Nucleation of superconductivity in a film in a reversing magnetic field

The linearized Ginzburg–Landau operator H = −∂²/∂x² + (−i∂/∂y − A(x))² acts in the continuum strip, with ∂ψ/∂x = 0 at x = 0 and ∂ψ/∂x = 0 at x = 4. The field B = A′ is 0 for 0 < x < 1, 2 for 1 < x < 2.5 and −2 for 2.5 < x < 4, and A(0) = 0. Enclose E, the bottom of the spectrum.

Bounds are rounded outwards (lower ones down, upper ones up), and the least values of G and the parabolas' minima are rounded down. Gaps come from the printed numbers.

Here A = 0, 2x − 2 and −2x + 8 in turn. For ψ = e^(iky)f(x), the potential for f is (A − k)², with lowest level E(k).

From above, take f = 55 − 12x − 4x² on 0 < x < 2.5, and 0 elsewhere.
x | ∫f² | ∫f′² | ∫Af² | ∫A²f²
0 to 1 | 34403/15 | 784/3 | 0 | 0
1 to 2.5 | 8523/10 | 1032 | 2727/4 | 59697/70
The best k is ⟨A⟩ ≈ 0.2167, with energy 0.4111 + 0.2711 − 0.0470, so E ≤ 0.636.

At k = 0.2, for any continuous F, expanding ∫(f′ + Ff)² ≥ 0 bounds E(k) by the least of G = F′ − F² + (A − 0.2)².
x | F | G | least
0 to 0.25 | 0.44x | 0.48 − 0.1936x² | 0.467
0.25 to 0.5 | −0.01 + 0.48x | 0.5199 + 0.0096x − 0.2304x² | 0.467
0.5 to 0.75 | −0.05 + 0.56x | 0.5975 + 0.056x − 0.3136x² | 0.463
0.75 to 1 | −0.17 + 0.72x | 0.7311 + 0.2448x − 0.5184x² | 0.457
1 to 1.25 | −0.45 + x | 5.6375 − 7.9x + 3x² | 0.450
1.25 to 1.5 | −0.5 + 1.04x | 5.63 − 7.76x + 2.9184x² | 0.471
1.5 to 1.75 | −0.38 + 0.96x | 5.6556 − 8.0704x + 3.0784x² | 0.476
1.75 to 2 | 0.46 + 0.48x | 5.1084 − 9.2416x + 3.7696x² | 0.480
2 to 2.25 | 2.94 − 0.76x | −4.5636 − 4.3312x + 3.4224x² | 0.463
2.25 to 2.5 | 8.7 − 3.32x | −74.17 + 48.968x − 7.0224x² | 0.457
2.5 to 2.75 | 11.3 − 4.36x | −71.21 + 67.336x − 15.0096x² | 0.453
2.75 to 3 | 3.71 − 1.6x | 45.4759 − 19.328x + 1.44x² | 0.451
3 to 3.25 | −1.09 | 59.6519 − 31.2x + 4x² | 0.501
3.25 to 3.5 | −3.3 + 0.68x | 50.63 − 26.712x + 3.5376x² | 0.473
3.5 to 3.75 | −4 + 0.88x | 45.72 − 24.16x + 3.2256x² | 0.479
3.75 to 4 | −4 + 0.88x | 45.72 − 24.16x + 3.2256x² | 0.480
The boundary terms have the right sign, as F(0) = 0 ≥ 0 and F(4) = −0.48 ≤ 0, so E(0.2) ≥ 0.450, against an uncertified estimate of 0.556.

A ranges from 0 to 3, and beyond those k the potential only rises. In between, E(k) − k² is a minimum of functions linear in k, so it's concave and lies above its chords. Fine step potentials bound E(k) at each node:
k | E(k) ≥ | parabola below E back to the last node (rounded) | its minimum
0 | 0.577 | – | –
0.2 | 0.555 | k² − 0.3100k + 0.5770 | 0.552 at 0.16
0.5 | 0.641 | k² − 0.4133k + 0.5977 | 0.554 at 0.21
1.3 | 0.875 | k² − 1.5075k + 1.1448 | 0.576 at 0.75
3 | 1.934 | k² − 3.6771k + 3.9652 | 0.584 at 1.84
The weakest stretch, 0 to 0.2, gives E ≥ 0.552.

Finite elements at k = 0.165 give E ≤ 0.554565. Adding nodes where the bound is weakest, with each E(k) bounded to five places:
nodes | weakest k | lower | gap/max abs(B) | seconds
2 | 1.27 | −1.1 | 0.83 | 0.09
4 | 0.19 | 0.542 | 0.0063 | 0.1
6 | 0.15 | 0.554486 | 4.0e-5 | 0.2
With 6 nodes, the parabolas stay above the unrounded upper bound outside [0, 0.2], so any minimizing k lies there.

At k = 0.165, ⟨x⟩ ≈ 0.67, ⟨(A − k)²⟩ ≈ 0.167 and E″ ≈ 1.7, and the regions hold 0.7655, 0.2323 and 0.0022 of the state (uncertified).